Order of two Bloch levels at X in a face-centred cubic lattice with space group Fm3̄m

A particle in the infinite continuum has H = −∇² + V, with

V = −0.3 C₁ − 0.5 C₂
C₁ = cos 2x + cos 2y + cos 2z
C₂ = cos 3x cos y cos z + cyclic

Lengths are in units of a/2π and energies of (2πħ/a)²/2m, for a cube of side a. Reciprocal vectors G = (h, j, l) have integer entries that are all even or all odd, and |G|² = h² + j² + l².

At Bloch vector k = (1, 0, 0), sector A is even under (x, y, z) → (−x, y, z), (x, z, y) and (x, −y, z). Sector B is even under (x, −z, −y) and (x, y, −z), and odd under (−x, y, z). Bound their lowest levels, E_A and E_B, and Δ = E_B − E_A. “+ cyclic” adds the two images, under x → y → z → x, of all the terms before it in its sum.

Bounds are rounded outwards (lower ones down, upper ones up). Percentages and bounds on Δ come from the printed numbers.

Term by term, V ≥ v = −(0.3×3 + 0.5×3) = −2.4.

Sector A has symmetrized waves of kinetic energy 1, 2, 5, …, of which 16 are needed.

function | kinetic energy t | mean square
f₁ = cos x | 1 | 1/2
f₂ = cos y cos z | 2 | 1/4
f₃ = cos x cos 2y + cos x cos 2z | 5 | 1/2
f₄ = cos 2x cos y cos z | 6 | 1/8
f₅ = cos 3x | 9 | 1/2
f₆ = cos x cos 2y cos 2z | 9 | 1/8
f₇ = cos 3y cos z + cos y cos 3z | 10 | 1/2
f₈ = cos 3x cos 2y + cos 3x cos 2z | 13 | 1/2
f₉ = cos 2x cos 3y cos z + cos 2x cos y cos 3z | 14 | 1/4
f₁₀ = cos x cos 4y + cos x cos 4z | 17 | 1/2
f₁₁ = cos 4x cos y cos z | 18 | 1/8
f₁₂ = cos 3y cos 3z | 18 | 1/4
f₁₃ = cos 2x cos 3y cos 3z | 22 | 1/8
f₁₄ = cos 4x cos 3y cos z + cos 4x cos y cos 3z | 26 | 1/4
f₁₅ = cos 5y cos z + cos y cos 5z | 26 | 1/2
f₁₆ = cos 2x cos 5y cos z + cos 2x cos y cos 5z | 30 | 1/4

C₁f₁ = (1/2) f₁ + f₃ + (1/2) f₅
C₂f₁ = (1/2) f₄ + (1/2) f₇ + (1/2) f₉ + (1/2) f₁₁
Vf₁ = −0.15 f₁ − 0.3 f₃ − 0.25 f₄ − 0.15 f₅ − 0.25 f₇ − 0.25 f₉ − 0.25 f₁₁
C₁f₃ = f₁ + (1/2) f₃ + 2 f₆ + (1/2) f₈ + (1/2) f₁₀
C₂f₃ = (1/2) f₂ + f₄ + (1/4) f₇ + (1/2) f₉ + (1/2) f₁₁ + (1/2) f₁₂ + (1/2) f₁₃ + (1/4) f₁₄ + (1/4) f₁₅ + (1/4) f₁₆
Vf₃ = −0.3 f₁ − 0.25 f₂ − 0.15 f₃ − 0.5 f₄ − 0.6 f₆ − 0.125 f₇ − 0.15 f₈ − 0.25 f₉ − 0.15 f₁₀ − 0.25 f₁₁ − 0.25 f₁₂ − 0.25 f₁₃ − 0.125 f₁₄ − 0.125 f₁₅ − 0.125 f₁₆

So f₁ has energy θ = 1 − 0.15 = 0.85, and squared couplings (after normalization) w₃ = 0.3² = 0.09, w₄ = 0.25²/4 = 0.015625, w₅ = 0.15² = 0.0225, w₇ = 0.25² = 0.0625, w₉ = 0.25²/2 = 0.03125 and w₁₁ = 0.25²/4 = 0.015625. Orthogonal to f₁ and f₃, H ≥ t + v ≥ 2 − 2.4 = −0.4. So E = −0.41 is a lower bound if the Schur complement of H − E on f₁ and f₃ is nonnegative. Each other function lowers that by at most the product of its couplings over t + v − E, which leaves 1/2 × [[a, b], [b, c]], with
a = 1.26 − 0.015625/4.01 − 0.0225/7.01 − 0.0625/8.01 − 0.03125/12.01 − 0.015625/16.01 ≥ 1.241
c = 5.26 − 0.03125/0.01 − 0.0625/4.01 − 0.09/7.01 − 0.015625/8.01 − 0.0225/11.01 − 0.03125/12.01 − 0.0225/15.01 − 0.046875/16.01 − 0.015625/20.01 − 0.0234375/24.01 − 0.0078125/28.01 ≥ 2.093
|b| = |−0.3 − 0.03125/4.01 − 0.03125/8.01 − 0.03125/12.01 − 0.015625/16.01| ≤ 0.316
As a > 0 and ac ≥ b², E_A ≥ −0.41. From above, f₁ + u f₃ has energy (0.85 − 0.6 u + 4.85 u²)/(1 + u²), and u = 0.075 gives E_A ≤ 0.83.

Sector B starts at t = 1, 5, 6, …, of which twelve are needed.

function | t | mean square
g₁ = sin x | 1 | 1/2
g₂ = sin x cos 2y + sin x cos 2z | 5 | 1/2
g₃ = sin 2x cos y cos z | 6 | 1/8
g₄ = sin 3x | 9 | 1/2
g₅ = sin x cos 2y cos 2z | 9 | 1/8
g₆ = sin 3x cos 2y + sin 3x cos 2z | 13 | 1/2
g₇ = sin 2x cos 3y cos z + sin 2x cos y cos 3z | 14 | 1/4
g₈ = sin x cos 4y + sin x cos 4z | 17 | 1/2
g₉ = sin 4x cos y cos z | 18 | 1/8
g₁₀ = sin 2x cos 3y cos 3z | 22 | 1/8
g₁₁ = sin 4x cos 3y cos z + sin 4x cos y cos 3z | 26 | 1/4
g₁₂ = sin 2x cos 5y cos z + sin 2x cos y cos 5z | 30 | 1/4

C₁g₁ = −(1/2) g₁ + g₂ + (1/2) g₄
C₂g₁ = −(1/2) g₃ + (1/2) g₇ + (1/2) g₉
Vg₁ = 0.15 g₁ − 0.3 g₂ + 0.25 g₃ − 0.15 g₄ − 0.25 g₇ − 0.25 g₉
C₁g₂ = g₁ − (1/2) g₂ + 2 g₅ + (1/2) g₆ + (1/2) g₈
C₂g₂ = (1/2) g₉ + (1/2) g₁₀ + (1/4) g₁₁ + (1/4) g₁₂
Vg₂ = −0.3 g₁ + 0.15 g₂ − 0.6 g₅ − 0.15 g₆ − 0.15 g₈ − 0.25 g₉ − 0.25 g₁₀ − 0.125 g₁₁ − 0.125 g₁₂

Here θ = 1 + 0.15 = 1.15, and w₂ = 0.3² = 0.09, w₃ = 0.25²/4 = 0.015625, w₄ = 0.15² = 0.0225, w₇ = 0.25²/2 = 0.03125 and w₉ = 0.25²/4 = 0.015625. Keeping g₁ and g₂, with E = 1.1129 below 6 − 2.4:
a = 0.0371 − 0.015625/2.4871 − 0.0225/5.4871 − 0.03125/10.4871 − 0.015625/14.4871 ≥ 0.02265
c = 4.0371 − 0.09/5.4871 − 0.0225/9.4871 − 0.0225/13.4871 − 0.015625/14.4871 − 0.015625/18.4871 − 0.0078125/22.4871 − 0.0078125/26.4871 ≥ 4.01409
|b| = |−0.3 − 0.015625/14.4871| ≤ 0.30108
As a > 0 and ac ≥ b², E_B ≥ 1.1129. From above, g₁ + u g₂ has energy (1.15 − 0.6 u + 5.15 u²)/(1 + u²), and u = 0.075 gives E_B ≤ 1.1277.

So far 0.2829 ≤ Δ ≤ 1.5377, which already puts A lower. Now let P project on a sector's n functions of least kinetic energy, listed above or not. Ritz's upper bound ignores the rest. Schur's lower bound keeps the couplings to them, but lowers V to −2.4 among them. Aronszajn's lowers W = V + 2.4 ≥ 0 to WP(PWP)⁻¹PW, and also bounds the second level, which Temple's inequality needs.

sector | n | Ritz (upper) | Schur | Aronszajn | Temple | (upper − best lower)/splitting | time
A | 1 | 0.85 | −0.41 | −0.41 | no bound | 406% | 3 ms
A | 3 | 0.828 | 0.800 | 0.801 | 0.619 | 8.7% | 4 ms
A | 7 | 0.8121 | 0.8065 | 0.8066 | 0.7347 | 1.8% | 5 ms
A | 17 | 0.807451 | 0.807416 | 0.807417 | 0.806443 | 0.011% | 4 ms
A | 38 | 0.80741906 | 0.80741900 | 0.80741901 | 0.80741626 | 1.6×10⁻⁵% | 6 ms
B | 1 | 1.150 | 1.076 | 1.078 | 1.036 | 23% | 3 ms
B | 3 | 1.1243 | 1.1161 | 1.1161 | 1.1068 | 2.6% | 4 ms
B | 7 | 1.1190 | 1.1177 | 1.1177 | 1.1146 | 0.42% | 4 ms
B | 17 | 1.1179037 | 1.1178997 | 1.1178997 | 1.1178755 | 0.0013% | 4 ms

Hence 0.31048064 ≤ Δ ≤ 0.31048469, and A is lower. Among all the levels at this k (uncertified), E_A is band 1 and E_B is band 2.

First-order perturbation theory gives Δ = 0.3. Second order gives 0.85 − 0.09/4 − 0.015625/5 − 0.0225/8 − 0.0625/9 − 0.03125/13 − 0.015625/17 ≈ 0.81130 for A, which is provably too high, by about 1.2% of |Δ|. For B it gives 1.15 − 0.09/4 − 0.015625/5 − 0.0225/8 − 0.03125/13 − 0.015625/17 ≈ 1.11824, which is provably too high, by about 0.11% of |Δ|.

Against E_A ≈ 0.807419, at n = 7 the Ritz value, 0.812095, is 0.004676 too high and the Schur bound, 0.806578, is 0.000841 too low. The omitted part of the state has mean kinetic energy 15 and mean potential −0.3 (uncertified), where the bound assumes −2.4. Giving every omitted function the least of their kinetic energies, 13, makes the Schur bound 0.805410, which multiplies its error by 2.4.